A three-state model of the valence population of Ge in germylene, bounded by hand

Germylene, GeH₂, lies in the yz plane, with z pointing from Ge along the bisector of its two equal bonds. It has Ge–H = 1.60 Å and ∠HGeH = 91°. Take the Coulomb Hamiltonian Ĥ of 6 electrons (28 more are frozen) in 6 orbitals: 8a₁² 4b₂² 9a₁² of Hartree–Fock (RHF) in cc-pVDZ, and the 3 virtual combinations closest to the STO-3G space. A is the valence population of Ge, the number of electrons in its atomic orbitals. Atomic orbitals are the valence STO-3G functions, projected on the active orbitals and Löwdin-orthogonalized.

Keep only the RHF determinant Φ and the normalized parts 9a₁² → 4b₁² of ĤΦ and 4b₂ → 5b₂ of AΦ. In that order, rounding defines a finite model. With rows separated by semicolons, the energy above Φ's, in 0.01 Eh, is
H = [0, 4, 0; 4, 35, 0; 0, 0, 56],
and A = 3.68 + 0.01B, with
B = [0, 0, 69; 0, 42, 0; 69, 0, 24].
Enclose ⟨B⟩ in the lowest eigenvector ψ of H, whose eigenvalue is E₀. Bounds are rounded outwards.

The bounds on s² and 2sΔ, and the second proof's energy U, are rounded up before they are used. Widths and the percentage come from the printed numbers.

Without its first row and column, H has Gershgorin discs that start at 35 and 56. By interlacing, its second eigenvalue is at least β = 35. The discs of B give −69 ≤ B ≤ 93. A trial vector with mean energy U and variance σ² is within an angle of ψ whose sine s obeys s² ≤ σ²/(σ² + (β − U)²). If B has mean b and variance Δ² in it, splitting ψ along and across it gives b − 2sΔ − s²(b + 69) ≤ ⟨B⟩ ≤ b + 2sΔ + s²(93 − b).

Φ itself has U = b = 0, σ² = 4² = 16 and Δ² = 69² = 4761. So s² ≤ 16/(16 + 35²) ≈ 0.0129, 2sΔ ≤ 15.7, and ⟨B⟩ lies in [−17, 17].

First-order perturbation theory gives (1, −4/35, 0/56), and 20 times that rounds to v = (20, −2, 0). Then v·v = 404, Hv = (−8, 10, 0) and Bv = (0, −84, 1380), so U = −180/404 ≈ −0.445545, σ² = 164/404 − U² ≈ 0.20743, b = 168/404 ≈ 0.416 and Δ² = 1911456/404 − b² ≈ 4731. So s² ≤ 0.20743/(0.20743 + 35.446²) ≈ 0.000166, 2sΔ ≤ 1.78, and ⟨B⟩ lies in [−1.4, 2.3].

Correcting each entry but the first by its residual over H_ii − U gives (20, −2 − 9.1/35.4, 0/56.4), and 5 times that rounds to v = (100, −11, 0). Then v·v = 10121, Hv = (−44, 15, 0) and Bv = (0, −462, 6900), so U = −4565/10121 ≈ −0.4510424, σ² = 2161/10121 − U² ≈ 0.010077, b = 5082/10121 ≈ 0.502 and Δ² = 47823444/10121 − b² ≈ 4725. So s² ≤ 0.010077/(0.010077 + 35.451²) ≈ 8.02×10⁻⁶, 2sΔ ≤ 0.390, and ⟨B⟩ lies in [0.11, 0.90].

Correcting each entry but the first by its residual over H_ii − U gives (100, −11 − 10/35.5, 0/56.5), and 5 times that rounds to v = (500, −56, 0). Then v·v = 253136, Hv = (−224, 40, 0) and Bv = (0, −2352, 34500), so U = −114240/253136 ≈ −0.451298907, σ² = 51776/253136 − U² ≈ 0.00086757, b = 131712/253136 ≈ 0.520 and Δ² = 1195781904/253136 − b² ≈ 4724. So s² ≤ 0.00086757/(0.00086757 + 35.451²) ≈ 6.91×10⁻⁷, 2sΔ ≤ 0.115, and ⟨B⟩ lies in [0.40, 0.64].

A second proof needs no gap. If H + λB − L is positive, its mean in ψ gives λ⟨B⟩ ≥ L − E₀ ≥ L − U, with U = −0.45129 from the last v. Each L is just under the lowest eigenvalue of H + λB, found numerically, at the best of 12 round λ of each sign. For λ = 0.001 and L = −0.45089 that matrix is [0.45089, 4, 0.069; 4, 35.49289, 0; 0.069, 0, 56.47489]. Eliminating from the last row up, exactly but shown rounded, leaves [0.450806, 4; 4, 35.49289], and finally 0.450806 − 4²/35.49289 ≈ 1×10⁻⁵. All pivots are positive, so ⟨B⟩ ≥ (−0.45089 + 0.45129)/0.001 = 0.4.

For λ = −0.001 and L = −0.45194 that matrix is [0.45194, 4, −0.069; 4, 35.40994, 0; −0.069, 0, 56.42794]. Eliminating from the last row up, exactly but shown rounded, leaves [0.451856, 4; 4, 35.40994], and finally 0.451856 − 4²/35.40994 ≈ 5×10⁻⁶. All pivots are positive, so ⟨B⟩ ≤ (−0.45194 + 0.45129)/(−0.001) = 0.65.

The two intervals are about equally wide. Together they put ⟨B⟩ in [0.4, 0.64], and this model's ⟨A⟩ in [3.684, 3.6864]. Diagonalization (uncertified) gives E₀ = −0.45132, a second eigenvalue of 35.5 against β = 35, and ⟨B⟩ = 0.528, of whose size the width is 45%. With all ¹A₁ states of these orbitals, ⟨A⟩ would be 3.700; the bounds cover neither the truncation nor the rounding.